Choosing moments to bound the energy of pteridine in the Hubbard model

The molecule is C₆H₄N₄, with the SMILES c1cnc2ncncc2n1. Its 10 heavy atoms, numbered in that order, have one π orbital each, and the 11 bonds are 1–2–…–10, 1–10 and 4–9. The Hamiltonian is H = −t Σ hᵢⱼ + Σ εᵢnᵢ + U Σ nᵢ↑nᵢ↓, where hᵢⱼ = Σσ (c†ᵢσ cⱼσ + h.c.) hops along a bond. Here t = 1 and U = 3, so energies are in units of t. The site energy εᵢ is −0.5 on nitrogens 3, 5, 7 and 10, and 0 elsewhere.

E₀ is the lowest energy of this finite lattice model with 10 π electrons. Which of 11 families of constraints raise a lower bound on it most?

Bounds are rounded outwards (lower ones down, upper ones up), and in the table of candidates, shares between 1.5% and 2% are rounded down. Unless stated otherwise, gaps and percentages come from the printed numbers.

The Hückel levels are −2.484, −1.842, −1.583, −1.103, −0.919, 0.332, 0.910, 1.077, 1.455 and 2.158, so 10 free electrons close a shell below a gap of 1.251, at a total of −15.86. With the interaction, the best determinant found, which breaks spin symmetry with |n↑ − n↓| up to 0.58, gives E₀ ≤ −8.5714, and a Lanczos vector of spin 0 over 63,504 determinants gives E₀ ≤ −9.7555. Their difference, 1.1841, serves as the correlation energy.

A ground state makes the matrix ⟨A†B⟩ positive semidefinite for A, B in any list of operators, and has ⟨A†(Σnᵢ − 10)⟩ = 0, so the least ⟨H⟩ under these conditions is a lower bound. The first list has 1, cᵢσ, nᵢ, nᵢ↑nᵢ↓, cᵢ↑cᵢ↓, the spins Sᵢ and their adjoints. Averaging over spin rotations leaves 335 unknown moments, and the bound is −15.6833. No state has the optimal moments found. They make atom 1 empty, single and double with probabilities p₀ = 0.000, p₁ = 1.000 and p₂ = 0.000, for which Cauchy–Schwarz limits √(⟨h₁₂⟩² + ⟨h₁,₁₀⟩²) to √(8p₁)(√p₀ + √p₂) = 0.00, yet they have √(1.206² + 1.449²) = 1.89.

At atom 4 the equations of motion are
  [c₄↑, H] = −c₃↑ − c₅↑ − c₉↑ + 3n₄↓c₄↑,
  [n₄↓c₄↑, H] = 3n₄↓c₄↑ − (n₄↓c₃↑ − S⁻₄c₃↓ + c†₃↓c₄↑c₄↓) − (n₄↓c₅↑ − S⁻₄c₅↓ + c†₅↓c₄↑c₄↓) − (n₄↓c₉↑ − S⁻₄c₉↓ + c†₉↓c₄↑c₄↓).
They suggest some of these 11 candidates, each taken together with adjoints, spin-rotated images and i ↔ j:
- Hubbard operators: nᵢ↓cᵢ↑ on the 10 atoms
- bond hops: c†ᵢσ cⱼσ′ on the 11 bonds
- spin-dressed electrons: Sᶻᵢcⱼ↑ + S⁻ᵢcⱼ↓ on the 11 bonds
- charge-dressed electrons: nᵢcⱼ↑ on the 11 bonds
- pair-dressed holes: c†ⱼ↓cᵢ↑cᵢ↓ on the 11 bonds
- exchange operators: Sᵢ·Sⱼ on the 11 bonds
- distant spin dressings: Sᶻᵢcₖ↑ + S⁻ᵢcₖ↓ on the 14 pairs i, k two bonds apart
- distant pairs: cᵢσ cₖσ′ on the 14 pairs i, k two bonds apart
- two-site density matrices: ρ ⪰ 0 on the 11 bonds
- three-site density matrices: ρ ⪰ 0 on the 14 connected triples
- stationarity conditions: ⟨[H, A†B]⟩ = 0, true of any eigenstate, for A and B of the form cᵢ↑ or nᵢ↓cᵢ↑

Each round tries every candidate left. The table gives the share of the remaining gap that it closes, and the best is kept. A row ends when its family is kept, and too large means over 3500 moments. Nothing tried in round 6 reaches 2%, so we stop there. Figures for sets whose bounds aren't printed use unrounded values.

candidate | round 1 | round 2 | round 3 | round 4 | round 5 | round 6
Hubbard operators | 89%
bond hops | 82% | 0% | 7% | 1.9% | 3%
spin-dressed electrons | 0% | 53%
charge-dressed electrons | 58% | 22% | 4% | too large | too large | too large
pair-dressed holes | 47% | 8% | 1.6% | too large | too large | too large
exchange operators | 0% | 0% | 0% | 0% | 0% | too large
distant spin dressings | 0% | 21% | 34%
distant pairs | 0% | 0% | 5% | 0% | 0% | 0%
two-site density matrices | 31% | 0% | <0.1% | <0.1% | 0% | 0%
three-site density matrices | 71% | 16% | 13% | 2%
stationarity conditions | 0% | <0.1% | 0.4% | <0.1% | 1.7% | 1.7%

round | added | moments | largest block | seconds for the kept set | E₀ ≥ | gap/correlation energy
1 | Hubbard operators | 470 | 20 | 0.2 | −10.4163 | 56%
2 | spin-dressed electrons | 1028 | 42 | 1 | −10.0667 | 26%
3 | distant spin dressings | 2244 | 70 | 6.8 | −9.9619 | 17%
4 | three-site density matrices | 2986 | 70 | 17 | −9.9575 | 17%
5 | bond hops | 3294 | 70 | 21 | −9.9511 | 17%

The spin-dressed electrons work together with the Hubbard operators: they raise the bound by under 0.001 in round 1, but by 0.3496 in round 2. Once the Hubbard operators are in, the gain from bond hops falls from 4.841 to under 0.001. Leaving one family out of the final set multiplies its gap by 2.2 (Hubbard operators), 1.73 (spin-dressed electrons), 1.37 (distant spin dressings), 1.03 (three-site density matrices) and 1.03 (bond hops).

Here are some uncertified moments of the optima found, beside the trial state's. Spin correlations are left out where the energy needn't fix them yet.

moment | round 1 | round 2 | round 5 | trial state
⟨n₁⟩ | 0.967 | 0.963 | 0.963 | 0.960
⟨n₂⟩ | 0.966 | 0.961 | 0.962 | 0.957
⟨n₃⟩ | 1.055 | 1.057 | 1.058 | 1.061
⟨n₄⟩ | 0.958 | 0.959 | 0.959 | 0.958
⟨n₅⟩ | 1.056 | 1.062 | 1.064 | 1.068
⟨n₁↑n₁↓⟩ | 0.104 | 0.114 | 0.118 | 0.126
⟨n₂↑n₂↓⟩ | 0.104 | 0.113 | 0.117 | 0.125
⟨n₃↑n₃↓⟩ | 0.143 | 0.158 | 0.166 | 0.175
⟨n₄↑n₄↓⟩ | 0.118 | 0.132 | 0.138 | 0.148
⟨n₅↑n₅↓⟩ | 0.143 | 0.161 | 0.169 | 0.180
⟨h₁₂⟩ | 1.105 | 1.077 | 1.053 | 1.049
⟨h₁,₁₀⟩ | 1.199 | 1.230 | 1.250 | 1.282
⟨h₂₃⟩ | 1.200 | 1.231 | 1.251 | 1.282
⟨h₃₄⟩ | 1.009 | 0.998 | 1.000 | 0.977
⟨h₄₅⟩ | 1.011 | 1.000 | 1.002 | 0.978
⟨S₁·S₂⟩ | – | −0.290 | −0.244 | −0.226
⟨S₁·S₁₀⟩ | – | −0.364 | −0.335 | −0.337
⟨S₂·S₃⟩ | – | −0.363 | −0.334 | −0.337
⟨S₃·S₄⟩ | – | −0.251 | −0.206 | −0.186

The mean occupations per one-electron orbital, each rounded on its own, are:

level | round 1 | round 2 | round 5 | trial state
−2.484 | 1.948 | 1.929 | 1.917 | 1.923
−1.842 | 1.903 | 1.893 | 1.892 | 1.889
−1.583 | 1.866 | 1.872 | 1.880 | 1.872
−1.103 | 1.768 | 1.808 | 1.829 | 1.851
−0.919 | 1.663 | 1.735 | 1.772 | 1.805
0.332 | 0.385 | 0.289 | 0.244 | 0.210
0.910 | 0.186 | 0.166 | 0.153 | 0.135
1.077 | 0.137 | 0.130 | 0.124 | 0.129
1.455 | 0.095 | 0.107 | 0.110 | 0.111
2.158 | 0.049 | 0.071 | 0.080 | 0.074

With the multipliers checked in interval arithmetic, the families kept give −9.9511 ≤ E₀ ≤ −9.7555. For other values of U, here is the bracket with the first list and Hubbard operators, and the share of it that one more family closes.

U | 1 | 2 | 4 | 8 | 16
E₀ ≤ | −13.477 | −11.439 | −8.423 | −5.584 | −3.854
E₀ ≥ | −13.582 | −11.802 | −9.327 | −6.687 | −4.618
bond hops | 0% | 0% | 0% | 0% | 0%
spin-dressed electrons | 52% | 55% | 51% | 51% | 54%
charge-dressed electrons | 26% | 24% | 21% | 19% | 16%
pair-dressed holes | 10% | 9% | 7% | 5% | 2%
exchange operators | 0% | 0% | 0% | 0% | 0%
distant spin dressings | 24% | 23% | 20% | 16% | 10%
distant pairs | 0% | 0% | 0% | 0% | 0%
two-site density matrices | 0% | 0% | 0% | 0% | 0%
three-site density matrices | 12% | 14% | 19% | 31% | 45%
stationarity conditions | <0.1% | <0.1% | 0% | 0% | 0%